Ground-state phase diagram of the Ising model on the square bilayer

The infinite square bilayer consists of the integer points (x, y, z) with z = 0 or 1, with metric R² = x² + y² + z². Each site has a spin σ = ±1, and H = Σ J σᵢσⱼ, counting each pair once, with couplings labelled by symmetry class.

class | R² | example | pairs per site
1 | 1 | (0,0,0) to (1,0,0), Δz = 0 | 2
1′ | 1 | (0,0,0) to (0,0,1), Δz = ±1 | 1/2
2′ | 2 | (0,0,0) to (1,1,0), Δz = 0 | 2
4 | 4 | (0,0,0) to (2,0,0) | 2

Bound the ground-state energy per site, E₀, for all real J₁, J₁′, J₂′ and J₄.

With spatial averages C = ⟨σᵢσⱼ⟩, the energy per site is E = 2J₁C₁ + (1/2)J₁′C₁′ + 2J₂′C₂′ + 2J₄C₄. An inequality that holds in every state of a small cluster can be averaged over all the cluster's symmetry images. That makes it a linear constraint on these moments in any configuration, periodic or not. Below, a, b, c, … are the values on a cluster's sites, in order, and brackets give the classes of their pairs.

On the straight row a (0,0,0), b (1,0,0), c (2,0,0) [ab, bc in class 1; ac in 4], ⟨(a−b+c)²⟩ = 3 − 4C₁ + 2C₄ ≥ 1, as the sum is odd, so L₁ = 1 − 2C₁ + C₄ ≥ 0.
On the right triangle a (0,0,0), b (1,0,0), c (0,1,0) [ab, ac in 1; bc in 2′], (b+c−a)² ≥ 1 gives L₂ = 1 − 2C₁ + C₂′ ≥ 0.
On (0,0,0), (2,0,0), (1,1,0) [ac, bc in 2′; ab in 4], (a+b−c)² ≥ 1 gives L₃ = 1 − 2C₂′ + C₄ ≥ 0.
On the sites of L₁, (a+b+c)² ≥ 1 gives L₄ = 1 + 2C₁ + C₄ ≥ 0.
On the sites of L₂, (a+b+c)² ≥ 1 gives L₅ = 1 + 2C₁ + C₂′ ≥ 0.
On the centred square a (0,−1,0), b (−1,0,0), c (0,0,0), d (1,0,0), e (0,1,0) [ac, bc, cd, ce in 1; ab, ad, be, de in 2′; ae, bd in 4], ⟨(a+b−c+d+e)²⟩ = 5 − 8C₁ + 8C₂′ + 4C₄ ≥ 1, so L₆ = 1 − 2C₁ + 2C₂′ + C₄ ≥ 0.
On the sites of L₆, ⟨(a+b+c+d+e)²⟩ = 5 + 8C₁ + 8C₂′ + 4C₄ ≥ 1, so L₇ = 1 + 2C₁ + 2C₂′ + C₄ ≥ 0.

These, with the obvious 1 + C₁′ ≥ 0, 1 − C₁′ ≥ 0 and 1 − C₄ ≥ 0, enclose a polytope with 12 vertices. As E is linear, its least value at a vertex bounds E₀ from below.

vertex | k with Lₖ = 0 | C₁ | C₁′ | C₂′ | C₄ | E
I | 1, 2, 3 | 1 | 1 | 1 | 1 | (4J₁ + J₁′ + 4J₂′ + 4J₄)/2
II | 1, 2, 3 | 1 | −1 | 1 | 1 | (4J₁ − J₁′ + 4J₂′ + 4J₄)/2
III | 2, 5, 6, 7 | 0 | 1 | −1 | 1 | (J₁′ − 4J₂′ + 4J₄)/2
IV | 2, 5, 6, 7 | 0 | −1 | −1 | 1 | (4J₄ − J₁′ − 4J₂′)/2
V | 3, 4, 5 | −1 | 1 | 1 | 1 | (J₁′ + 4J₂′ + 4J₄ − 4J₁)/2
VI | 3, 4, 5 | −1 | −1 | 1 | 1 | (4J₂′ + 4J₄ − 4J₁ − J₁′)/2
VII | 1, 2, 6 | 1/2 | 1 | 0 | 0 | (2J₁ + J₁′)/2
VIII | 1, 2, 6 | 1/2 | −1 | 0 | 0 | (2J₁ − J₁′)/2
IX | 1, 3, 4, 6, 7 | 0 | 1 | 0 | −1 | (J₁′ − 4J₄)/2
X | 1, 3, 4, 6, 7 | 0 | −1 | 0 | −1 | (−J₁′ − 4J₄)/2
XI | 4, 5, 7 | −1/2 | 1 | 0 | 0 | (J₁′ − 2J₁)/2
XII | 4, 5, 7 | −1/2 | −1 | 0 | 0 | (−2J₁ − J₁′)/2

Periodic structures realize these:
I: σ = +1 everywhere.
II: σ = −1 only where z ≡ 0 mod 2 (2-site cell).
III: σ = −1 only where y ≡ 0 mod 2 (4-site cell).
IV: σ = −1 only where y + z ≡ 0 mod 2 (4-site cell).
V: σ = −1 only where x + y ≡ 0 mod 2 (4-site cell).
VI: σ = −1 only where x + y + z ≡ 0 mod 2 (4-site cell).
VII: σ = −1 only where y ≡ 0, 1 mod 4 (8-site cell).
VIII: σ = −1 only where y + 2z ≡ 0, 1 mod 4 (8-site cell).
IX: σ = −1 only where x − y ≡ 0, 1 mod 4 (8-site cell).
X: σ = −1 only where x − y + 2z ≡ 0, 1 mod 4 (8-site cell).
XI: σ = −1 only where 2x + y ≡ 0, 1 mod 4 (8-site cell).
XII: σ = −1 only where 2x + y + 2z ≡ 0, 1 mod 4 (8-site cell).

As all 12 are realized, the bound is always exact. A realized vertex is a ground state wherever no adjacent vertex (in brackets) is lower, for example:
X: J₁ + J₂′ + 2J₄ ≥ 0 (II), 2J₄ ≥ J₂′ (IV), J₂′ + 2J₄ ≥ J₁ (VI), J₁ + 2J₄ ≥ 0 (VIII), J₁′ ≥ 0 (IX), 2J₄ ≥ J₁ (XII).
XI: J₁ + 2J₄ ≥ 2J₂′ (III), 2J₂′ + 2J₄ ≥ J₁ (V), J₁ ≥ 2J₄ (IX), J₁′ ≤ 0 (XII).
XII: J₁ + 2J₄ ≥ 2J₂′ (IV), 2J₂′ + 2J₄ ≥ J₁ (VI), J₁ ≥ 2J₄ (X), J₁′ ≥ 0 (XI).

The last table starts from the box in which each moment has its own range, and admits the Lₖ by cluster size. It counts the region's vertices and those that a structure realizes. The searches whose results were kept took 0.3 s.

inequalities | vertices | realized | relative volume
none | 16 | 4 | 4.80
up to 3 sites | 10 | 8 | 1.20
up to 5 sites | 12 | 12 | 1.00